Gap of the AKLT model on a decorated cubic lattice

Put a spin 3 on each vertex of degree 6 of the cubic lattice (the hubs), and 4 spins 1 along each edge. H sums, over neighbouring pairs, the projector on their highest total spin. Its unique ground state Ω has one spin-½ singlet on each bond. Bound the gap Δ on all large tori.

All bounds and ranges are rounded outwards (lower limits down, upper ones up). The percentage width comes from the printed bounds.

A star is a hub with ℓ sites on each leg. Its zero-energy states are labelled by a free spin ½ at the end of each leg. Their Gram matrix is the hub's symmetrizer, with each site multiplying its leg's σᶻ by −1/3 and σˣ, σʸ by −1/3. Normalized to mean 1, it has the eigenvalues
ℓ = 1: 512/729 (×5), 1792/2187 (×27), 3968/3645 (×25), 8128/5103 (×7)
ℓ = 2: 0.9634 (×5), 0.9795 (×27), 1.012 (×25), 1.062 (×7)

Neighbouring stars share 2ℓ − 4 sites. Let δ be the cosine of the least nonzero angle between their zero-energy spaces, which such Gram matrices determine. The projectors P on the stars' excited states obey {P,P′} ≥ −δ(P + P′), and other pairs commute. So ΣP has a gap of at least 1 − 6δ:
ℓ | shared sites b | (1/3)ᵇ, for comparison | δ ≤ | 1 − 6δ ≥ | seconds, including any work on the star's gap below
3 | 2 | 0.111 | 0.114 | 0.316 | 23
4 | 4 | 0.0123 | 0.0126 | 0.924 | 22

The star with ℓ = 1 can be diagonalized. Its lowest sectors:
Sᶻ | states | zero modes | next level ≥
0 | 673 | 20 | 0.0664
1 | 644 | 15 | 0.0664
2 | 560 | 6 | 0.0664
3 | 435 | 1 | 0.0664
4 | 294 | 0 | 0.0664
5 | 168 | 0 | 0.3641
Longer legs are glued on one at a time, each sharing one site with the star. Parts with gaps e and e′, whose zero-energy spaces meet at cosine d, have a joint gap of at least [e + e′ − √((e − e′)² + 4ee′d²)]/2. A star's terms add up to at least eP, and no bond lies in more than two stars, so H ≥ (e/2)ΣP.
For ℓ = 3, a leg has e′ ≥ 0.4999. The steps have d ≤ 0.509, 0.495, 0.478, 0.457, 0.432, 0.393 and leave e ≥ 0.0473, 0.0348, 0.0264, 0.0206, 0.0166, 0.0139. So Δ ≥ 0.0139 × 0.316/2 ≥ 0.00219.
For ℓ = 4, a leg has e′ ≥ 0.4489. The steps have d ≤ 0.493, 0.479, 0.462, 0.434, 0.388, 0.347 and leave e ≥ 0.0483, 0.0362, 0.0279, 0.0223, 0.0187, 0.0163. So Δ ≥ 0.0163 × 0.924/2 ≥ 0.00753.

Upper bound. Act on Ω with Σ(−1)ⁱuᵢOᵢ over the spins 1 of one edge, which by symmetry gives a state orthogonal to it. On that edge and its two hubs, Ω is an unknown mixture within 36 zero-energy states, so the trial energy lies between the extreme eigenvalues of a problem of that size. Where O = Sᶻ and S⁺ share a u, only the better is listed:
O | u | trial energy
Sᶻ | 5, 3, 3, 5 | 0.313 to 0.487
S⁺ | 1, 1, 1, 1 | 0.363 to 0.479

So the model is gapped, with 0.00753 ≤ Δ ≤ 0.479, a width of 98% of the upper bound.